Rotational levels of ⁹Be¹¹B⁺ up to J = 60

For the ¹Σ⁺ state of ⁹Be¹¹B⁺, let ρ = r/(2.219 Å) > 0 be the scaled bond length and z = 1 − 1/ρ. At rotational quantum number J, in cm⁻¹,

H_J = 0.6909(−d²/dρ² + J(J + 1)/ρ²) + V, V = 81000z² − 42000z³ − 58000z⁴ − 91000z⁵ + 540000z⁶.

The constant B = 0.6909 belongs to the reduced mass 4.9556 u. V was fitted to CCSD(T)/def2-TZVPP energies from 1.83 to 2.97 Å (rms error 3 cm⁻¹ about its unrounded minimum) and made to keep a single well outside that range; the rounded numbers define H_J.

Bound the lowest eigenvalue E(J) for J ≤ 60, and the rotational constant B₀ = 0.6909⟨1/ρ²⟩ of the J = 0 state. All claims are about this model, not about experiment.

Bounds, including the coefficients of linear ones, the range of B₀'s percentage change and any figure marked "at least", are rounded outwards (lower ones down, upper ones up). Gaps and percentages come from the printed numbers.

By Sturm's theorem V ≥ 62950(z − 0.0002)² − 0.02 for all z < 1. The right side is Kratzer's potential, 62950/ρ² − 125874.8/ρ + 62924.8. Its 1/ρ² term joins the centrifugal one, leaving a Coulomb problem at any J. With g = 62950/0.6909 = 91113.0410 and n = ½ + √(g + (J + ½)²),

E(J) ≥ 62950·0.9998²·(1 − g/n²) − 0.02.

At J = 0, n = 302.349782 and E ≥ 208.0; at J = 60, n = 308.352710 and E ≥ 2626.2. The curve 62000(z + 0.002)² − 2, also under V and with its own g = 89738.0229, gives a lower bound β on the next level when n is raised by 1.

Trial functions ρ^p exp(−bρ) have rational moments. For J = 0 take p = 341.4 and b = 340, so that (682.8 − k)⟨zᵏ⁺¹⟩ = (2.8 − 2k)⟨zᵏ⟩ + k⟨zᵏ⁻¹⟩ and ⟨z⟩ = 0.00410, ⟨z²⟩ = 0.001471517, ⟨z³⟩ = 9.453×10⁻⁶, ⟨z⁴⟩ = 6.449×10⁻⁶, ⟨z⁵⟩ = 6.30×10⁻⁹ and ⟨z⁶⟩ = 4.75×10⁻⁸. The kinetic energy is 0.6909·340²/681.8 = 117.1429 and ⟨V⟩ = 119.1929 − 0.3970 − 0.3741 − 0.0006 + 0.0257. The sum ε, rounded up below, is an upper bound, and with the variance σ² Temple's lower bound is ε − σ²/(β − ε).

J | Kratzer's bound | p | b | ε | σ² | β | Temple's bound
0 | 208.0 | 341.4 | 340 | 235.590 | 35.8 | 616.9 | 235.495
15 | 372.5 | 342.1 | 340 | 399.959 | 34.8 | 780.4 | 399.867
30 | 840.7 | 341.1 | 337 | 868.758 | 35.8 | 1245.9 | 868.662
45 | 1599.0 | 339.4 | 332 | 1631.161 | 38.2 | 1999.6 | 1631.057
60 | 2626.2 | 337.9 | 326 | 2669.583 | 39.4 | 3020.3 | 2669.470

At J = 60 the gap between the bounds, relative to the rotational energy 2434, is 1.8% with Kratzer's curve (200 ms) and 0.0046% with Temple's (60 ms, given β). Mixing in the powers ρ^(p−2) to ρ^(p+2) gives [2669.552629, 2669.552654], or 1.0×10⁻⁶% (3 ms, given β, p and b), and with ρ^(p−4) to ρ^(p+4) the gap is 4.1×10⁻⁸% (6 ms). Those nine functions give 235.564796 ≤ E(0) ≤ 235.564797, 399.933420 ≤ E(15) ≤ 399.933421, 868.731111 ≤ E(30) ≤ 868.731112, 1631.132453 ≤ E(45) ≤ 1631.132454 and 2669.552650 ≤ E(60) ≤ 2669.552651.

H_J is linear in λ = J(J + 1), so E is a minimum of linear functions and concave in λ. It lies above the chord from λ = 0 to 3660, and below the line given by the J = 0 trial function, whose ⟨1/ρ²⟩ is 680²/(682.8·681.8). For all 61 values of J at once,

235.564 + 0.665024λ ≤ E(J) ≤ 235.59 + 0.686251λ.

At J = 30 (λ = 930) this reads 854.03632 ≤ E ≤ 873.80343. The chord loses 15 there, against 28 for Kratzer's curve.

B₀ is the slope at λ = 0, so it lies between the slopes of the chords on either side. The operator is just as well defined for the unphysical λ = ±¼. Thirteen functions give E ≥ 235.39322574 at λ = −¼, E ≤ 235.56479648 at 0 and E ≥ 235.73636646 at ¼, so 0.6862799 ≤ B₀ ≤ 0.6862830. Zero-point motion thus changes the rotational constant of ⁹Be¹¹B⁺ by −0.6688% to −0.6682%. Dunham's first-order estimate, with ω = 2√(0.6909·81000) and a₁ = −42000/81000 − 2, is B + 3B²(1 + a₁)/ω = 0.6863039, too high by at least 2.0×10⁻⁵.

Concavity also makes the rigid rotor E(0) + B₀λ an upper bound. Its certified excess, beside the usual centrifugal estimate (0.6909²/81000)λ², is:

J | excess | estimate
15 | [0.33855, 0.33930] | 0.339444
30 | [5.0739, 5.0769] | 5.0970
45 | [25.0317, 25.0382] | 25.251
60 | [77.796, 77.808] | 78.94

At J = 60 the estimate is too high by at least 1.1.

Gaps and ratios use the printed bounds unless stated. Intermediate decimals and uncertified values are each rounded from full precision.